Ising model on the stuffed kagome lattice, with J₁, J₁′, J₂, J₂′ and h

The infinite stuffed kagome lattice consists of the integer points (x, y), of type A where x and y are both even and B elsewhere, with metric R² = x² + xy + y². Each site has a spin σ = ±1, and H = Σ J σᵢσⱼ − Σ h σᵢ, counting each pair once, with couplings labelled by symmetry class.

class | R² | example | pairs per site
1 | 1 | (0,0) to (1,0), A–B | 3/2
1′ | 1 | (1,0) to (0,1), B–B | 3/2
2 | 3 | (0,0) to (1,1), A–B | 3/2
2′ | 3 | (−1,0) to (0,1), B–B | 3/2

Bound the ground-state energy per site, E₀, for (J₁, J₁′, J₂, J₂′, h) = (−5, 3, 1, −2, 2), (3, 2, 1, 3, 1), (12, 9, 2, −2, 3), (4, 1, −1, 1, 8), (3, 3, −1, 1, 1) and (5, 3, −3, 3, 25).

With spatial averages M = ⟨σ⟩ and C = ⟨σᵢσⱼ⟩, the energy per site is E = (3/2)J₁C₁ + (3/2)J₁′C₁′ + (3/2)J₂C₂ + (3/2)J₂′C₂′ − (1/4)hM_A − (3/4)hM_B. An inequality that holds in every state of a small cluster can be averaged over all the cluster's symmetry images. That makes it a linear constraint on these moments in any configuration, periodic or not. Below, a, b, c, … are the values on a cluster's sites, in order, and brackets give the classes of their pairs. Each step adds a constraint that the last optimum violates, and minimizes E again. The steps were picked from a wider search, with the final certificate known.

For (−5, 3, 1, −2, 2), E = −(1/2)M_A − (3/2)M_B − (15/2)C₁ + (9/2)C₁′ + (3/2)C₂ − 3C₂′. Term by term, E ≥ −37/2 at the moments (M_A, M_B, C₁, C₁′, C₂, C₂′) = (1, 1, 1, −1, −1, 1).
On the pair a (1,0), b (0,1) [types BB; in class 1′], L₁ = ⟨(1−a)(1−b)⟩ = 1 − 2M_B + C₁′ ≥ 0. It was −2 at the last optimum; now linear programming gives E ≥ −17 at (1, 0, 1, −1, −1, 1).
On (0,0), (1,1) [types AB; in class 2], L₂ = ⟨(1−a)(1−b)⟩ = 1 − M_A − M_B + C₂ ≥ 0. It was −1; now E ≥ −33/2 at (0, 0, 1, −1, −1, 1).
On the equilateral triangle a (0,0), b (1,0), c (0,1) [types ABB; ab, ac in class 1; bc in 1′], ⟨(b+c−a)²⟩ = 3 − 4C₁ + 2C₁′ ≥ 1, as the sum is odd, so L₃ = 1 − 2C₁ + C₁′ ≥ 0. It was −2; now E ≥ −9 at (0, 0, 0, −1, −1, 1).
On (0,0), (1,0), (1,1) [types ABB; ab in 1; bc in 1′; ac in 2], (a+b+c)² ≥ 1 gives L₄ = 1 + C₁ + C₁′ + C₂ ≥ 0. It was −1; now E ≥ −53/6 at (−1/3, 1/3, 1/3, −1/3, −1, 1).
The certificate is E + 53/6 = (1/2)L₁ + (1/2)L₂ + (23/6)L₃ + (1/6)L₄ + (5/6)(1 + C₂) + 3(1 − C₂′), in which no term is negative. From above, a search of periodic cells suggests σ = −1 only at (0,0), (0,1), (3,1), (0,2), (1,2), with periods (2,2), (−2,4) (12-site √3×√3 cell). Per cell 6 of 18, 12 of 18, 18 of 18 and 0 of 18 pairs are antiparallel, which matches the optimum, so E₀ = −53/6.
Relative to the ordering energy (a uniformly random configuration’s energy minus this one’s), 53/6, the gap went 109%, 92%, 87%, 1.9%, 0, and dropping one constraint reopens it to 7.5% (L₁), 7.5% (L₂), 87% (L₃) or 1.9% (L₄). For general couplings the multipliers are h/4 on L₁, h/4 on L₂, (6J₁′ − 6J₁ − h)/12 on L₃, (3J₁ + 6J₁′ − h)/6 on L₄, (18J₂ − 6J₁ − 12J₁′ − h)/12 on (1 + C₂) and −3J₂′/2 on (1 − C₂′). Varying h alone, the proof holds for 0 ≤ h ≤ 3.

For (3, 2, 1, 3, 1), E = −(1/4)M_A − (3/4)M_B + (9/2)C₁ + 3C₁′ + (3/2)C₂ + (9/2)C₂′. With L₁ to L₄, E ≥ −43/4 at (1, 0, −1, −1, 1, −1).
On (0,0), (1,0) [types AB; in class 1], L₅ = ⟨(1−a)(1−b)⟩ = 1 − M_A − M_B + C₁ ≥ 0. It was −1; now E ≥ −21/2 at (0, 0, −1, −1, 1, −1).
On (−1,0), (0,0), (0,1) [types BAB; ab, bc in 1; ac in 2′], (a+b+c)² ≥ 1 gives L₆ = 1 + 2C₁ + C₂′ ≥ 0. It was −2; now E ≥ −31/4 at (1, 0, 0, −1, 0, −1).
On (1,0), (0,1), (1,1) [types BBB; all pairs in class 1′], (a+b+c)² ≥ 1 gives L₇ = 1 + 3C₁′ ≥ 0. It was −2; now E ≥ −27/4 at (0, 1/3, 0, −1/3, −2/3, −1).
On (1,−1), (−1,0), (0,1) [types BBB; all pairs in class 2′], (a+b+c)² ≥ 1 gives L₈ = 1 + 3C₂′ ≥ 0. It was −2; now E ≥ −29/6 at (1/3, 1/3, −1/3, −1/3, −1/3, −1/3).
On the centred triangle a (1,−1), b (−1,0), c (0,0), d (0,1) [types BBAB; ac, bc, cd in 1; ab, ad, bd in 2′], ⟨(a+b+c+d−1)²⟩ = 5 − 2M_A − 6M_B + 6C₁ + 6C₂′ ≥ 1, so L₉ = 2 − M_A − 3M_B + 3C₁ + 3C₂′ ≥ 0. It was −4/3; now E ≥ −9/2 at (1, −1/3, −1/3, −1/3, −1/3, −1/3).
The certificate is E + 9/2 = (3/2)L₄ + (9/8)L₆ + (1/2)L₇ + (7/8)L₈ + (1/4)L₉. Take σ = −1 only where x ≡ 0 mod 2 (4-site cell). Per cell 4 of 6, 4 of 6, 4 of 6 and 4 of 6 pairs are antiparallel, and the moments are (−1, 1/3, −1/3, −1/3, −1/3, −1/3), so E₀ = −9/2.
Relative to the ordering energy, 9/2, the gap went 139%, 133%, 72%, 50%, 7.4%, 0, and dropping one constraint reopens it to 22% (L₄), 33% (L₆), 22% (L₇), 39% (L₈) or 7.4% (L₉).

For (12, 9, 2, −2, 3), E = −(3/4)M_A − (9/4)M_B + 18C₁ + (27/2)C₁′ + 3C₂ − 3C₂′. With L₁ to L₉, E ≥ −25 at (−1/3, 1/3, −1, −1/3, 1/3, 1).
On the sites of L₃, (a+b+c)² ≥ 1 gives L₁₀ = 1 + 2C₁ + C₁′ ≥ 0. It was −4/3; now E ≥ −31/2 at (1/3, 1/3, −1/3, −1/3, −1/3, 1).
On the rhombus a (0,0), b (1,0), c (0,1), d (1,1) [types ABBB; ab, ac in 1; bc, bd, cd in 1′; ad in 2], ⟨(a+b+c+d−1)²⟩ = 5 − 2M_A − 6M_B + 4C₁ + 6C₁′ + 2C₂ ≥ 1, so L₁₁ = 2 − M_A − 3M_B + 2C₁ + 3C₁′ + C₂ ≥ 0. It was −4/3; now E ≥ −29/2 at (1, −1/3, −1/3, −1/3, −1/3, 1).
The certificate is E + 29/2 = (9/4)L₄ + (5/8)L₇ + (57/8)L₁₀ + (3/4)L₁₁ + 3(1 − C₂′). Take σ = −1 only at (0,0), (2,0), (0,1), (3,1), (0,2), (1,2), with periods (2,2), (−2,4) (12-site √3×√3 cell). Per cell 12 of 18, 12 of 18, 12 of 18 and 0 of 18 pairs are antiparallel, and the moments are (−1, 1/3, −1/3, −1/3, −1/3, 1), so E₀ = −29/2.
Relative to the ordering energy, 29/2, the gap went 72%, 6.9%, 0, and dropping one constraint reopens it to 10% (L₄), 8.6% (L₇), 66% (L₁₀) or 6.9% (L₁₁). The simpler choice of σ = −1 on type A and σ = +1 on type B has moments (−1, 1, −1, 1, −1, 1), so the certificate's nonzero term is L₇ = 4, and it lies (5/8)·4 = 5/2 above the lower bound.

For (4, 1, −1, 1, 8), E = −2M_A − 6M_B + 6C₁ + (3/2)C₁′ − (3/2)C₂ + (3/2)C₂′. With L₁ to L₁₁, E ≥ −17/2 at (−1, 1, −1, 1, 1, 1).
On the sites of L₂, L₁₂ = ⟨(1+a)(1−b)⟩ = 1 + M_A − M_B − C₂ ≥ 0. It was −2; now E ≥ −13/2 at (1/3, 1/3, −1/3, −1/3, 1, 1/9).
On (2,0), (0,1), (1,2) [types ABB; ab, ac in 2; bc in 2′], (b+c−a)² ≥ 1 gives L₁₃ = 1 − 2C₂ + C₂′ ≥ 0. It was −8/9; now E ≥ −139/22 at (1/11, 5/11, −5/11, −1/11, 7/11, 3/11).
On the rhombus a (0,0), b (1,0), c (−1,1), d (0,1) [types ABBB; ab, ac, ad in 1; bd, cd in 1′; bc in 2′], ⟨(a+b+c+d−1)²⟩ = 5 − 2M_A − 6M_B + 6C₁ + 4C₁′ + 2C₂′ ≥ 1, so L₁₄ = 2 − M_A − 3M_B + 3C₁ + 2C₁′ + C₂′ ≥ 0. It was −8/11; now E ≥ −6 at (0, 1/3, −2/3, 1/3, 2/3, 1/3).
On the sites of L₄, (a+b−c)² ≥ 1 gives L₁₅ = 1 + C₁ − C₁′ − C₂ ≥ 0. It was −2/3; now E ≥ −11/2 at (1/5, 3/5, −1/5, 1/5, 3/5, 1/5).
The certificate is E + 11/2 = (3/2)L₅ + (1/8)L₉ + (3/4)L₁₂ + (9/8)L₁₄ + (3/4)L₁₅. Take σ = −1 on type A and σ = +1 on type B. Per cell 6 of 6, 0 of 6, 6 of 6 and 0 of 6 pairs are antiparallel, and the moments are (−1, 1, −1, 1, −1, 1), so E₀ = −11/2.
Relative to the ordering energy, 11/2, the gap went 55%, 18%, 15%, 9.1%, 0, and dropping one constraint reopens it to 9.1% (L₅), 6.1% (L₉), 15% (L₁₄) or 9.1% (L₁₅). Dropping just L₁₂ costs nothing.

For (3, 3, −1, 1, 1), E = −(1/4)M_A − (3/4)M_B + (9/2)C₁ + (9/2)C₁′ − (3/2)C₂ + (3/2)C₂′. With L₁ to L₁₅, E ≥ −4 at (1, −1/3, −1/3, −1/3, 1/3, −1/3).
The certificate is E + 4 = (7/8)L₇ + (1/4)L₉ + (15/8)L₁₀ + (3/4)L₁₃. Take σ = −1 only at (0,0), (1,1), (1,2), (1,3), with periods (2,0), (−2,4) (8-site cell). Per cell 8 of 12, 8 of 12, 4 of 12 and 8 of 12 pairs are antiparallel, and the moments are (0, 0, −1/3, −1/3, 1/3, −1/3), so E₀ = −4.
Relative to the ordering energy, 4, dropping one constraint reopens the gap to 33% (L₇), 23% (L₁₀) or 25% (L₁₃). Dropping just L₉ costs nothing. The simpler choice of σ = −1 only where x ≡ 0 mod 2 (4-site cell) has moments (−1, 1/3, −1/3, −1/3, −1/3, −1/3), so the certificate's nonzero term is L₁₃ = 4/3, and it lies (3/4)·(4/3) = 1 above the lower bound.

For (5, 3, −3, 3, 25), E = −(25/4)M_A − (75/4)M_B + (15/2)C₁ + (9/2)C₁′ − (9/2)C₂ + (9/2)C₂′. With L₁ to L₁₅, E ≥ −127/8 at (1/2, 1, 1/2, 1, 1/2, 0).
On (−1,0), (0,1) [types BB; in class 2′], L₁₆ = ⟨(1−a)(1−b)⟩ = 1 − 2M_B + C₂′ ≥ 0. It was −1; now E ≥ −149/10 at (1/5, 3/5, −1/5, 1/5, 3/5, 1/5).
On a cluster of 10 sites, optimized weights (not listed), checked on all 2¹⁰ states, give L₁₇ = 27 − 8M_A − 40M_B + 15C₁ + 12C₁′ − 9C₂ + 11C₂′ ≥ 0. It was −12/5; now E ≥ −29/2 at (1, 1/3, 1/3, −1/3, 1/3, −1/3).
The certificate is E + 29/2 = (5/2)L₁ + (39/8)L₅ + (1/24)L₉ + (3/2)L₁₃ + (25/24)L₁₆ + (1/6)L₁₇. Take σ = −1 only at (1,0), with periods (2,0), (0,2) (4-site cell). Per cell 2 of 6, 4 of 6, 2 of 6 and 4 of 6 pairs are antiparallel, which matches the optimum, so E₀ = −29/2.
Relative to the ordering energy, 29/2, the gap went 9.5%, 2.8%, 0, and dropping one constraint reopens it to 6.6% (L₁), 12% (L₅), 7.4% (L₁₃), 5.5% (L₁₆) or 2.8% (L₁₇). Dropping just L₉ costs nothing. As C₂′ = −1/3 + (8/3)L₁ + L₅ + (7/9)L₉ + L₁₃ + (1/9)L₁₆ − (2/9)L₁₇, any configuration within ε of E₀ has −1/3 − (4/3)ε ≤ C₂′ ≤ −1/3 + (56/3)ε.

The searches whose results were kept took 1 s.